Bounds from closed walks for the Hubbard model of poly(m-phenylene vinylene)

An infinite chain of C8H6 units is modelled by one π orbital on each of the sites A, B, C, D, E, F, G, L (carbon). Each cell's bonds, with the far end's cell offset in brackets, are of five types:
  α: G–L, with t = 2.6
  β: A–B, B–C, with t = 2.4
  γ: A–F, C–D, with t = 2.4
  δ: D–E, E–F, with t = 2.4
  ζ: C–G, L–A(1), with t = 2.2
Coordination numbers are 3 for A and C, and 2 for B, D, E, F, G and L.

  H = −Σ_bonds t T_ij + Σ_sites U d_i,

with T_ij = Σ_σ (c†_iσ c_jσ + h.c.), n_i = n_i↑ + n_i↓ and d_i = n_i↑ n_i↓. Here U = 6. Energies are in eV. There is n = 1 electron per site, and e is the ground-state energy per site. What do closed walks prove about e and ⟨d⟩?

Bounds are rounded outwards (lower ones down, upper ones up). Gaps come from the printed bounds, as does the percentage after “at least”, which is rounded down.

The Langer–Mattis bound. The lattice is bipartite, so averaging over particle–hole conjugation makes every ⟨n_iσ⟩ = ½. Then b_iσ = (2n_i,−σ − 1)c_iσ has {b, b†} = 1 and ⟨{c, b†}⟩ = 0, so c and b obey Pauli's principle as two orbitals would. Since d = (c†b + b†c)/4 + n_σ/2, H is quadratic in them apart from U/4 per site, and a level ε of the hopping matrix gives the block [[ε, 0.75], [0.75, 0]] for each spin. Filling the negative levels gives
  e ≥ 1.5 − avg √(ε² + 2.25),
where avg is the mean over that matrix's spectrum. The Fermi sea in a staggered magnetic field ±Δ has ⟨d_i⟩ = ¼ − m_i², m_i being its staggered shift of ⟨n_i↑⟩. With |U|m² ≥ 2Δm − Δ²/|U|,
  e ≤ 1.5 + Δ²/6 − avg √(ε² + Δ²).

Let w count the walks of j steps to each site, weighted by the product of their t. Then Σw², averaged over the start, is M_2j = avg ε^2j.
  From A (and likewise C), by j:
    1: 2.4 on B, F; 2.2 on L(−1). Σw² = 16.36.
    2: 16.36 on A; 5.76 on C, E; 5.72 on G(−1). Σw² = 366.7232.
    3: 53.088 on B, F; 50.864 on L(−1); 27.648 on D; 12.672 on G; 12.584 on C(−1). Σw² ≈ 9307.2.
  From B, by j:
    1: 2.4 on A, C. Σw² = 11.52.
    2: 11.52 on B; 5.76 on D, F; 5.28 on L(−1), G. Σw² = 254.8224.
    3: 53.088 on A, C; 27.648 on E; 13.728 on G(−1), L. Σw² ≈ 6778.0.
  From D (and likewise F), by j:
    1: 2.4 on C, E. Σw² = 11.52.
    2: 11.52 on D; 5.76 on B, F; 5.28 on G. Σw² = 226.944.
    3: 53.088 on C; 41.472 on E; 27.648 on A; 13.728 on L. Σw² ≈ 5491.1.
  From E, by j:
    1: 2.4 on D, F. Σw² = 11.52.
    2: 11.52 on E; 5.76 on A, C. Σw² = 199.0656.
    3: 41.472 on D, F; 27.648 on B; 12.672 on L(−1), G. Σw² ≈ 4525.4.
  From G (and likewise L), by j:
    1: 2.6 on L; 2.2 on C. Σw² = 11.6.
    2: 11.6 on G; 5.72 on A(1); 5.28 on B, D. Σw² = 223.0352.
    3: 50.864 on C; 42.744 on L; 13.728 on B(1), F(1); 12.672 on A, E. Σw² ≈ 5112.3.
Carried on to j = 6, this gives M_2 = (2 × 16.36 + 11.52 + 2 × 11.52 + 11.52 + 2 × 11.6)/8 = 12.75, M_4 = (2 × 366.7232 + 254.8224 + 2 × 226.944 + 199.0656 + 2 × 223.0352)/8 = 260.9116, M_6 ≈ 6390.6, M_8 ≈ 168790, M_10 ≈ 4620900 and M_12 ≈ 128920000. Numbers marked ≈ are rounded from exact fractions, which the later steps use.

In x = ε², the square root has negative even derivatives and positive odd ones. So Gauss's quadrature overestimates its mean, and Radau's, with an extra node at x = 0, underestimates it.
  One Gauss node, at M_2: e ≥ 1.5 − √(12.75 + 2.25) ≥ −2.3730.
  One Radau node, at M_4/M_2 ≈ 20.464 with weight M_2²/M_4 ≈ 0.62306, and Δ = 1.8: 1.5 + 0.54 − (0.37694) × 1.8 − (0.62306)√(20.464 + 3.24) gives e ≤ −1.6719.
More nodes are zeros of the orthogonal polynomials P_(j+1) = εP_j − a_j P_(j−1), with a_j = 12.75, 983491/127500, ≈10.690, ≈5.0077, ≈8.1554, ≈5.3098. An equation with ≈ has rounded coefficients, and the nodes solve the exact one. Each sum is of weight × square root, and its bound is certified from unrounded values.
  Gauss, to M_6: x² − 31.154x + 136.3 ≈ 0 at 5.26475 and 25.88905; 0.63707 × 2.74130 + 0.36293 × 5.30463 ≈ 3.67161, so e ≥ −2.1717.
  Radau, to M_8, Δ = 1.43: x² − 36.162x + 238.78 ≈ 0 at 8.69256 and 27.46895; 0.16177 × 1.43000 + 0.54724 × 3.27681 + 0.29099 × 5.43267 ≈ 3.60539, so e ≤ −1.7645.
  Gauss, to M_10: x³ − 44.317x² + 492.85x − 1111.6 ≈ 0 at 3.01928, 13.01885 and 28.27873; 0.40590 × 2.29549 + 0.34574 × 3.90754 + 0.24836 × 5.52528 ≈ 3.65499, so e ≥ −2.1550.
  Radau, to M_12, Δ = 1.3: x³ − 49.627x² + 684.85x − 2379.4 ≈ 0 at 5.27873, 15.77630 and 28.57160; 0.08620 × 1.30000 + 0.43913 × 2.63984 + 0.24463 × 4.17927 + 0.23004 × 5.50105 ≈ 3.55913, so e ≤ −1.7774.
Walks of 16 steps give −2.1530 ≤ e ≤ −1.7807, and of 24 steps give −2.1527 ≤ e ≤ −1.7820, and of 32 steps give −2.1527 ≤ e ≤ −1.7821, in <0.1 s. By Radau's rule the lower formula is at most −2.1526.

Anderson's bound instead spreads one cell of H − μN over equivalent terms of an operator h on the sites B0 C0 D0 E0 G0 L0 (I) and A0 B0 C0 D0 E0 F0 (II), numbered from 1, and takes its lowest level over all particle numbers. Sites are named by position, so B1 is site B of cell 1. The best weights, at μ = 3, round to
  h on I = −2.6 T_56 − 3.8 T_12 − 3.51 T_23 − 0.47 T_34 − 4.4 T_25 + 11.42 d_2 + 3.93 d_1 + 4.27 d_3 − 0.65 d_4 + 10.99 d_5 + 1.01 d_6 − 5.71 n_2 − 1.97 n_1 − 2.13 n_3 + 0.32 n_4 − 5.49 n_5 − 0.51 n_6.
  h on II = −(T_12 + T_23)/2 − 1.29(T_16 + T_34)/2 − 4.33(T_45 + T_56)/2 + 0.58(d_1 + d_3)/2 + 2.07 d_2 + 7.73(d_4 + d_6)/2 + 6.65 d_5 − 0.29(n_1 + n_3)/2 − 1.03 n_2 − 3.87(n_4 + n_6)/2 − 3.32 n_5.
With 0, 1, 2, … electrons the lowest levels are about 0.00, −11.82, −20.75, −24.19, −26.45, −27.595, −27.595, −27.604, −26.46, −24.20, −20.76, −11.84, −0.01 on I; 0.00, −5.80, −9.86, −11.29, −12.70, −13.39, −13.971, −13.39, −12.69, −11.28, −9.85, −5.79, 0.01 on II. The proved minima give e ≥ [−27.6042 − 13.9712 + 3 × 8]/8 ≥ −2.1970. A separate certificate, not shown, has less rounded coefficients, and its own minima over all particle numbers give −2.1958.
Below, U varies, and the best bounds' gap is relative to |upper bound|.
U | Langer–Mattis | cluster | upper bound | gap
1.5 | −2.9163 | −3.0697 | −2.8887 | 0.96%
3 | −2.6199 | −2.7478 | −2.5137 | 4.2%
6 | −2.1527 | −2.1958 | −1.7821 | 21%
12 | −1.5458 | −1.4295 | −1.0098 | 42%
24 | −0.9474 | −0.7590 | −0.5242 | 45%
The cluster is better at U = 12 and 24. At large U the two formulas tend to −25.5/|U| and −12.75/|U|.

At U = 6, a matrix-product state of bond dimension 100 improves the upper bound to −2.0218, so at least 64% of the gap between the two 32-step bounds lies on the upper side. Thus −2.1527 ≤ e ≤ −2.0218 eV. The lower bound comes from walks of 32 steps, by a separate certificate that is not shown. Since e is concave in U with slope ⟨d⟩, the chord to U = 12 gives ⟨d⟩ ≥ (−1.4295 + 2.0218)/6 ≥ 0.098, and that to U = 1.5 gives ⟨d⟩ ≤ (−2.0218 + 2.9163)/4.5 ≤ 0.199. Uncertified, the lower formula's slope is 0.133, and the best trial state has 0.163.